A moment bootstrap for the ionic Hubbard model on the two-leg ladder at n = 3/8

Spin-½ electrons move on an infinite one-dimensional lattice with sites A, B, C and D in each cell. Each cell's bonds, with the far end's cell offset in brackets, are of two types:
  α (legs): A–C, B–D, C–A(1), D–B(1)
  β (rungs): A–B, C–D
Each site has three bonds.

  H = −Σ_bonds t T_ij + Σ_sites [U d_i + ε n_i],

with T_ij = Σ_σ (c†_iσ c_jσ + h.c.), n_i = n_i↑ + n_i↓ and d_i = n_i↑ n_i↓. Here t = 1 and U = 12; ε = 3 on A and D; ε = −3 on B and C. There are n = 3/8 electrons per site, or 3/2 per cell, and e is the ground-state energy per site. Which families of operators raise the lower bound on e most?

Bounds on e are rounded outwards (lower ones down, upper ones up). Gaps and percentages come from the rounded bounds.

For any operators O_a, the matrix ⟨O_a† O_b⟩ is positive semidefinite. The expectation values (moments) of a ground state averaged over the symmetries of H obey this. So the least energy of all symmetric moments that do, and that have the given density, is a lower bound, which a sum of squares certifies. Sites are named by position, so B1 is site B of cell 1. The equations of motion
  [c↑(A1), H] = −[c↑(C0) + c↑(B1) + c↑(C1)] + 3 c↑(A1) + 12 n↓(A1) c↑(A1),
  [c↑(B1), H] = −[c↑(D0) + c↑(A1) + c↑(D1)] − 3 c↑(B1) + 12 n↓(B1) c↑(B1)
suggest which O to try.

Positive density matrices on single bonds, kept throughout, give e ≥ −1.59100. At that optimum the amplitudes g = ⟨c†_i↑ c_j↑⟩ around site A have Σg² = 3 × 0.133² ≈ 0.053, about at Pauli's limit ⟨n↑⟩(1 − ⟨n↑⟩) = 0.055 × 0.945 ≈ 0.052. Operators are taken from windows: those of radius 0 to 2, counted in bonds, around the sites A0 B0 C0 hold 3, 7 and 11 sites. Taking as O every c_i and c†_i in the largest window gives −1.49696. That optimum has Σg² = 2 × 0.101² + 0.123² ≈ 0.036. The site is empty, spin up, spin down or doubly occupied with probabilities 0.907, 0.0465, 0.0465 and 0, for which Cauchy–Schwarz allows 0.0465(√0.907 + √0)² ≈ 0.042. Adding b_iσ = (2n_i,−σ − 1)c_iσ gives −1.41925. With windows of radius 0, 1 and 2 this bound is −1.59100, −1.43250 and −1.41925.

Upper bounds come from trial states. Uncorrelated sites, filled at random so as to minimize just the on-site terms, have energy −1.125. A Hartree–Fock state in a doubled cell (local spins up to 0.37, hardly any net spin, densities that differ by up to 0.11 on equivalent sites) gives e ≤ −1.34397. Matrix-product states of bond dimension 16, 40 and 100 give e ≤ −1.38144, −1.38526 and −1.38585. A gap is the distance from a lower bound to −1.38585, relative to the energy −1.125 + 1.38585 = 0.26085 gained over the uncorrelated sites.

Each round now tries every remaining family and keeps the best. One-site operators fill the window of radius 2, and the others that of radius 1, which has 8 bonds. Here a pair i, j is a bond; a triple i, j, k is any three connected sites; l is two bonds from i; ñ_i = n_i − 1; S is the spin. Adjoints and all spin components are included. The 4-site ρ is the density matrix of the sites A0 B0 C0 D0. A ground state also has ⟨[H, O]⟩ = 0, which is tried for number-conserving O of low degree whose equation needs no new moments. Trials above a size limit were skipped. Each entry is the rise of the rounded lower bound, in percent of the distance 0.03340 from −1.41925 to the upper bound, and 0 stands for anything under 0.05.
family | new moments at first | round 1 | round 2 | round 3 | round 4 | round 5 | round 6
{n_i, n_i², S_i, c†_i c_j} | 162 | 0.1 | 0 | 0.3 | 0.4 | 0 | 0
{c_i c_i, c_i c_j} | 59 | 0 | 0 | 0 | 0 | 0 | 0.1
ñ_i c_j | 126 | 14.7 | 4.2 | 2.7 | 5.8 | kept | kept
S_i c_j | 156 | 28.1 | kept | kept | kept | kept | kept
c†_i c_j c_j | 126 | 2.5 | 1.6 | 1.8 | 1.9 | 1.5 | kept
S_i S_j | 32 | 0 | 0 | 0 | 0 | 0 | 0
{c†_i b_j, b†_i b_j} | 318 | 0.1 | 0.9 | 0.7 | 0.4 | 0.1 | not tried
S_i b_j | 156 | 25.7 | 1.9 | 1.9 | 1.6 | 0.9 | not tried
c†_i c_j c_k | 1105 | 21.4 | not tried | not tried | not tried | not tried | not tried
ñ_i c_l | 147 | 6.8 | 3.1 | 3.0 | kept | kept | kept
S_i c_l | 185 | 16.9 | 16.1 | kept | kept | kept | kept
4-site ρ | 482 | 6.7 | 2.5 | 1.7 | 1.4 | 0.4 | not tried
⟨[H, O]⟩ = 0 | 0 | 1.5 | 0.4 | 0.1 | 0.2 | 0.1 | 0.7
Once ñ_i c_l is in, the gain from ñ_i c_j grows from 2.7% to 5.8%. Once S_i c_j is in, the gain from {c†_i b_j, b†_i b_j} grows from 0.1% to 0.9%. Most of what S_i b_j offered in round 1 is also supplied by S_i c_j. Most of what ñ_i c_j offered in round 1 is also supplied by S_i c_j.

In the ladder each row adds to those above it. The last columns are some uncertified means at one optimum. Sums and limits use their unrounded values.
added | moments | largest matrix | seconds for this solve alone | lower bound | gap | n_i on A and D | n_i on B and C | T_ij on α | T_ij on β | S_i·S_j on α | Σg² | its Cauchy–Schwarz limit
bonds only | 24 | 4 | <0.1 | −1.59100 | 79% | 0.110 | 0.640 | 0.530 | 0.530 | 0.000 | 0.053 | 0.049
c_i | 37 | 11 | <0.1 | −1.49696 | 43% | 0.093 | 0.657 | 0.404 | 0.493 | −0.005 | 0.036 | 0.042
b_i | 67 | 22 | <0.1 | −1.41925 | 13% | 0.086 | 0.664 | 0.343 | 0.429 | −0.030 | 0.026 | 0.039
S_i c_j | 223 | 38 | 0.1 | −1.40987 | 9.2% | 0.079 | 0.671 | 0.339 | 0.385 | −0.009 | 0.024 | 0.037
S_i c_l | 486 | 54 | 0.4 | −1.40448 | 7.1% | 0.078 | 0.672 | 0.337 | 0.376 | −0.011 | 0.023 | 0.037
ñ_i c_l | 762 | 70 | 1 | −1.40349 | 6.8% | 0.078 | 0.672 | 0.337 | 0.373 | −0.010 | 0.023 | 0.037
ñ_i c_j | 979 | 86 | 2 | −1.40154 | 6.0% | 0.078 | 0.672 | 0.336 | 0.369 | −0.009 | 0.023 | 0.037
c†_i c_j c_j | 1323 | 102 | 3 | −1.40104 | 5.8% | 0.077 | 0.673 | 0.336 | 0.366 | −0.009 | 0.022 | 0.037
⟨[H, O]⟩ = 0 | 1323 | 102 | 2 | −1.40081 | 5.7% | 0.076 | 0.674 | 0.333 | 0.366 | −0.009 | 0.022 | 0.036

From the bound −1.40081 after round 6, leaving out c_i costs 0.01407; b_i costs 0.01053; S_i c_l costs 0.00451; S_i c_j costs 0.00380; ñ_i c_l costs 0.00203; ñ_i c_j costs 0.00189; c†_i c_j c_j costs 0.00070; ⟨[H, O]⟩ = 0 costs 0.00023.

The gap 0.01496 of the best bound splits among the terms of H by the difference of their uncertified means:
term | coefficient per site | mean in the bound | in the best trial state | part of the gap
d_i on A and D | 6 | 0.00043 | 0.00045 | 0.00012
n_i on A and D | 1.5 | 0.07643 | 0.07240 | −0.00605
d_i on B and C | 6 | 0.00141 | 0.00141 | 0.00000
n_i on B and C | −1.5 | 0.67357 | 0.67760 | −0.00605
T_ij on α bonds | −1 | 0.33327 | 0.31301 | 0.02026
T_ij on β bonds | −0.5 | 0.36577 | 0.35243 | 0.00667
These approximate parts add up to 0.01495.

Result: −1.40081 ≤ e ≤ −1.38585, a gap of 5.7%. The best mean-field energy found, −1.34397, is too high by 0.04188 to 0.05684.